Certifying the spin gap of a square pyramid in the Hubbard model

The five sites have one orbital each, and the eight bonds are 1–2–3–4–5, 1–4, 1–5, 2–5 and 3–5. The Hamiltonian is H = −t Σ hᵢⱼ + Σ εᵢnᵢ + U Σ nᵢ↑nᵢ↓, where hᵢⱼ = Σσ (c†ᵢσ cⱼσ + h.c.) hops along a bond. Here t = −1 and U = 8, so energies are in units of |t|. The site energy εᵢ is 2 on site 5, and 0 elsewhere.

For three electrons in this finite lattice model, E(S) is the lowest energy with total spin S. Which spin lies lowest, and by how much?

Bounds are rounded outwards (lower ones down, upper ones up, after a tiny safety margin that can shift even round values). Gaps and percentages come from the rounded numbers.

The one-electron levels are −2, 0 (three times) and 4, so three free electrons leave an open shell, with one in the three orbitals at 0.

S | multiplets | free electrons | E(S) ≤ (numerical eigenvector)
1/2 | 40 | −4.00 | −2.985
3/2 | 10 | −2.00 | −1.999

The trial states suggest Δ = E(3/2) − E(1/2) ≈ 0.986, but a positive lower bound on Δ needs a lower bound on E(3/2) above −2.985. We minimize ⟨H⟩ over moments for which ⟨A†B⟩ is a positive semidefinite matrix, and verify the dual solution in interval arithmetic. The sector enters as ⟨A†Z⟩ = 0 for Z = Σnᵢ − 3 and the total Sᶻ − S and S⁺, which annihilate a multiplet's top state. Operators that lead to an impossible sector are set to annihilate the state. Moments are averaged over the eight permutations of the sites that preserve H. Rung 0 draws A and B from 1, cᵢσ, nᵢ, nᵢ↑nᵢ↓, cᵢ↑cᵢ↓ and the spins Sᵢ, and each later rung adds a family, all together with adjoints, spin-rotated images and i ↔ j.

rung | added | moments | seconds | E(1/2) ≥ | E(3/2) ≥ | Δ ≥ | Δ ≤
0 | – | 39 and 39 | 0.09 | −4.001 | −2.001 | 0.984 | 2.002
1 | nᵢ↓cᵢ↑ on the 5 sites | 53 and 53 | 0.1 | −3.151 | −2.001 | 0.984 | 1.152
2 | Sᶻᵢcⱼ↑ + S⁻ᵢcⱼ↓ on the 8 bonds | 117 and 117 | 0.2 | −3.066 | −2.001 | 0.984 | 1.067
3 | Sᶻᵢcₖ↑ + S⁻ᵢcₖ↓ on the 2 pairs i, k two bonds apart | 137 and 137 | 0.3 | −3.003 | −2.001 | 0.984 | 1.004
4 | S⁺ᵢcⱼ↓ on the 8 bonds | 188 and 188 | 1.5 | −2.987 | −2.001 | 0.984 | 0.988

Rung 0 is the first to prove Δ > 0, and the last bracket is 0.41% as wide as the expected gap. So the ground state is a doublet, and these bounds put every other spin at least 0.984 higher. Here the sectors are small enough for verified Cholesky factorizations of H − E. With the numerical eigenvectors they give −2.9856 ≤ E(1/2) ≤ −2.9855 and −2.0001 ≤ E(3/2) ≤ −1.9999, so 0.9854 ≤ Δ ≤ 0.9857. The differences of each rung's two lower bounds, 1.150, 1.065, 1.002 and 0.986 from rung 1 on, are only estimates. At rung 4, a rotation-invariant mixture with only ⟨S²⟩ ≥ 15/4 has 66 moments and gives E(3/2) ≥ −2.351, a loss of 0.350. Keeping Sᶻ = 3/2 but dropping the condition on S⁺ gives −2.001, with no loss at these digits.

Some uncertified moments at rung 4, beside the symmetry-averaged trial states', are:

moment | S = 1/2, optimum | S = 1/2, trial | S = 3/2, optimum | S = 3/2, trial
⟨Sᶻ₁⟩ | 0.062 | 0.062 | 0.329 | 0.323
⟨Sᶻ₅⟩ | 0.251 | 0.251 | 0.183 | 0.208
⟨h₁₂⟩ | −0.622 | −0.621 | −0.317 | −0.292
⟨h₁₅⟩ | −0.447 | −0.448 | −0.365 | −0.416
electrons per orbital at −2.000 | 1.652 | 1.652 | 1.000 | 1.000
electrons per orbital at 0.000 | 0.447 | 0.447 | 0.667 | 0.667
electrons per orbital at 4.000 | 0.008 | 0.008 | 0.000 | 0.000

For other values of U the first rungs give these lower bounds on Δ.

U | E(1/2) ≤ | E(3/2) ≤ | difference | rung 1 | rung 2 | rung 3 | rung 4
−8 | −10.436 | −1.999 | 8.437 | 8.435 | 8.435 | 8.435 | 8.435
−2 | −5.241 | −1.999 | 3.242 | 3.240 | 3.240 | 3.240 | 3.240
1 | −3.687 | −1.999 | 1.688 | 1.686 | 1.686 | 1.686 | 1.686
2 | −3.474 | −1.999 | 1.475 | 1.473 | 1.473 | 1.473 | 1.473
4 | −3.216 | −1.999 | 1.217 | 1.215 | 1.215 | 1.215 | 1.215
16 | −2.825 | −1.999 | 0.826 | 0.824 | 0.824 | 0.824 | 0.824